Which solvable potential comes closest to a Coulomb potential with an exponential core?

In the continuum in three dimensions, H = −½∇² + V(r) in atomic units, with V(r) = −1/r + 0.5e^(−2r). With n radial nodes, bound the levels (n = 0, ℓ = 0), (n = 0, ℓ = 1), (n = 0, ℓ = 2) and (n = 1, ℓ = 1) by pointwise comparison with solvable potentials. Errors, in brackets, are relative to the binding energy.

Bounds are rounded outwards (lower ones down, upper ones up). Errors and the gap come from the printed numbers.

Let U be V plus the centrifugal term. If U − W ≥ c everywhere, min–max puts each level above c plus W's level, and U − W ≤ c puts it below. Each c is proved in interval arithmetic, for rounded parameters. Only some of the forms tried are listed. On each side the last is the best, leaving aside any that barely improves on a simpler one. Errors are measured from the middle of the node count's interval.

For n = 0, ℓ = 0, U = −1/r + 0.5e^(−2r), and a validated node count gives −0.4420 < E < −0.4419.
- The Coulomb form, W = ½[s(s − 1)/r² − b/r], has the level ½[−b²/(2n + 2s)²]. With s = 1 and b = 2: W = −1/r and U − W ≥ 0, tightest at r = ∞. Adding ½[−(2/2)²] ≈ −0.5000 gives E ≥ −0.500 (13%).
- Kratzer, with s = 0.98 and b = 1.75: W = −0.0098/r² − 0.875/r and U − W ≥ −0.0541, tightest at r ≈ 1.5. Adding ½[−(1.75/1.96)²] ≈ −0.3986 gives E ≥ −0.453 (2.5%).
- Coulomb, with s = 1 and b = 1.82: W = −0.91/r and U − W ≤ 0.004, tightest at r ≈ 0.49. Adding ½[−(1.82/2)²] ≈ −0.4141 gives E ≤ −0.410 (7.2%).
- Kratzer, with s = 1.02 and b = 1.85: W = 0.0102/r² − 0.925/r and U − W ≤ 0, tightest at r ≈ 0.60 and ∞. Adding ½[−(1.85/2.04)²] ≈ −0.4112 gives E ≤ −0.411 (7.0%).
- The trigonometric Rosen–Morse form, W = ½[s(s − 1)α²/sin²(αr) − bα cot(αr)], has the level ½[−b²/(2n + 2s)² + α²(n + s)²] inside a wall at π/α. With α = 0.19, s = 1 and b = 1.73: W = −0.16435 cot(0.19r) and U − W ≤ −0.0755, tightest at r ≈ 0.79 and 3.3. Adding ½[0.19² − (1.73/2)²] ≈ −0.3561 gives E ≤ −0.431 (2.5%).
The gap is 5.0%. This is how far the two best curves lie from U:
r | 0.31 | 0.73 | 1.5 | 2.6 | 4.1
probability inside r | 2% | 15% | 51% | 85% | 98%
Kratzer, below | 0.0218 | 0.0174 | 0.00002 | 0.0102 | 0.0243
trigonometric Rosen–Morse, above | 0.0942 | 0.0009 | 0.0053 | 0.0012 | 0.0018

For n = 0, ℓ = 1, U = −1/r + 0.5e^(−2r) + 1/r², and a validated node count gives −0.123061 < E < −0.123060.
- Coulomb, with s = 2 and b = 2: W = 1/r² − 1/r and U − W ≥ 0, tightest at r = ∞. Adding ½[−(2/4)²] ≈ −0.12500 gives E ≥ −0.1250 (1.6%).
- Coulomb, with s = 2 and b = 1.81: W = 1/r² − 0.905/r and U − W ≤ 0, tightest at r = ∞. Adding ½[−(1.81/4)²] ≈ −0.1024 gives E ≤ −0.102 (17%).
- Kratzer, with s = 2.08 and b = 2.1: W = 1.1232/r² − 1.05/r and U − W ≤ 0.005104, tightest at r ≈ 4.8. Adding ½[−(2.1/4.16)²] ≈ −0.127415 gives E ≤ −0.12231 (0.61%).

For n = 0, ℓ = 2, U = −1/r + 0.5e^(−2r) + 3/r², and a validated node count gives −0.0555255 < E < −0.0555254.
- Coulomb, with s = 3 and b = 2: W = 3/r² − 1/r and U − W ≥ 0, tightest at r = ∞. Adding ½[−(2/6)²] ≈ −0.0555556 gives E ≥ −0.055556 (0.055%).
- Coulomb, with s = 3 and b = 1.81: W = 3/r² − 0.905/r and U − W ≤ 0, tightest at r = ∞. Adding ½[−(1.81/6)²] ≈ −0.04550 gives E ≤ −0.0455 (18%).
- Kratzer, with s = 3.04 and b = 2.04: W = 3.1008/r² − 1.02/r and U − W ≤ 0.000993, tightest at r ≈ 10. Adding ½[−(2.04/6.08)²] ≈ −0.056289 gives E ≤ −0.05529 (0.42%).

For n = 1, ℓ = 1, U = −1/r + 0.5e^(−2r) + 1/r², and a validated node count gives −0.054947 < E < −0.054946.
- Coulomb, with s = 2 and b = 2: W = 1/r² − 1/r and U − W ≥ 0, tightest at r = ∞. Adding ½[−(2/6)²] ≈ −0.055556 gives E ≥ −0.05556 (1.1%).
- Coulomb, with s = 2 and b = 1.81: W = 1/r² − 0.905/r and U − W ≤ 0, tightest at r = ∞. Adding ½[−(1.81/6)²] ≈ −0.04550 gives E ≤ −0.0455 (17%).
- Kratzer, with s = 2.06 and b = 2.04: W = 1.0918/r² − 1.02/r and U − W ≤ 0.00109, tightest at r ≈ 9.2. Adding ½[−(2.04/6.12)²] ≈ −0.055556 gives E ≤ −0.05446 (0.89%).

By these comparisons, the step from (n = 0, ℓ = 2) up to (n = 1, ℓ = 1) is between −0.0003 and 0.0011, which leaves their order open.